A particle in a hexomino

· · A ·
B C D E
F · · ·

A to F are unit squares. Bound the lowest eigenvalue λ of the continuum −∇² in the lettered region, with ψ = 0 on its walls. How is the kinetic energy shared between the directions?

Bounds, including the ranges in percent, are rounded outwards (lower ones down, upper ones up). Gaps and those ranges come from the printed bounds.

Enlarging the region lowers λ, so the enclosing 4×3 box gives λ ≥ π²(1/16 + 1/9) ≥ 1.713. Rounding it into a disc of the same area 6 also lowers it (Faber–Krahn), so λ ≥ 2.4048²π/6 ≥ 3.028. Along a wall-to-wall chord of length ℓ, the kinetic energy is at least π²/ℓ² per unit probability. Summed over the axis-parallel chords through a point, 1/ℓ² is 1/16 + 1/4 = 5/16 in B and D; 1/16 + 1 = 17/16 in C and E; 1/4 + 1 = 5/4 in A and F. So λ ≥ 5π²/16 ≥ 3.084.

The inscribed 4×1 rectangle BCDE gives λ ≤ 17π²/16 ≤ 10.49. A better trial state mixes the normalized ground states of three rectangles, each extended by zero: u₁ on BCDE (4×1, level 10.49), u₂ on AD (1×2, level 12.34) and u₃ on BF (1×2, level 12.34). Where they overlap, (∫uᵢuⱼ, ∫∇uᵢ·∇uⱼ) is (0.347, 1.08) for u₁u₂; (0.144, 0.445) for u₁u₃. These are rounded to the safe side, and ψ = 10u₁ + 6u₂ + 3u₃ has ∫ψ² ≥ 195.28 and ∫|∇ψ|² ≤ 1760.6, so λ ≤ 9.016.

Hersch's method gives each shared edge its own number p, and adds p∫ψ² over that edge to the energy on one side and −p∫ψ² on the other, which changes nothing in total. Each square then separates into intervals with these Robin coefficients at their ends (∞ at walls), and λ is at least the lowest square's level. The table gives each interval's two coefficients and its ground state, with rounded constants and coordinates measured within the square, and adds up the exact levels, each rounded down.

square | x ends: ground state | y ends: ground state | level ≥
A | (∞, ∞): sin(πx) | (−1.7, ∞): sinh(1.55(1−y)) | 9.86 − 2.42 = 7.44
B | (∞, 0): sin(πx/2) | (1.7, ∞): sin(2.22(1−y)) | 2.46 + 4.94 = 7.40
C | (0, −1.4): cosh(1.54x) | (∞, ∞): sin(πy) | −2.36 + 9.86 = 7.50
D | (1.4, 1.7): cos(1.56x − 0.73) | (∞, 1.7): sin(2.22y) | 2.43 + 4.94 = 7.37
E | (−1.7, ∞): sinh(1.55(1−x)) | (∞, ∞): sin(πy) | −2.42 + 9.86 = 7.44
F | (∞, ∞): sin(πx) | (∞, −1.7): sinh(1.55y) | 9.86 − 2.42 = 7.44

Hence λ ≥ 7.37, set by D. Subdividing tightens this. Each row below uses the optimal p on its grid for the lower bound, and Rayleigh–Ritz with piecewise biquadratic functions for the upper one. Graded parts grow as 1:3:5:… from both ends.

parts per side | numbers p | functions | lower | upper | gap/upper | time
1 | 5 | 11 | 7.41 | 8.31 | 11% | 4 ms
2 equal | 34 | 69 | 7.52 | 8.18 | 8.1% | 9 ms
4 equal | 164 | 329 | 7.78 | 8.11 | 4.1% | 20 ms
8 equal | 712 | 1425 | 7.93 | 8.08 | 1.9% | 50 ms
8 graded | 712 | 1425 | 7.996 | 8.064 | 0.84% | 50 ms
16 graded | 2960 | 5921 | 8.041 | 8.061 | 0.25% | 0.3 s

The certificate's 7.37 closes 86% of the gap between the chords' 3.084 and the upper bound 8.061.

Let T be the ground state's kinetic energy along the x axis. Multiplying that term by t is the same as dividing lengths along the axis by √t, and the new level is at most 8.061 + (t − 1)T.

t | lower | upper | hence
0.25 | 4.488 | 4.500 | T ≤ 4.77
0.64 | 6.755 | 6.783 | T ≤ 3.63
0.81 | 7.439 | 7.471 | T ≤ 3.28
1.21 | 8.523 | 8.557 | T ≥ 2.20
1.44 | 8.943 | 8.977 | T ≥ 2.00
4 | 11.431 | 11.457 | T ≥ 1.12

With 8.041 ≤ λ ≤ 8.061, T is 27% to 41% of λ along x (the best trial state has 33.6%).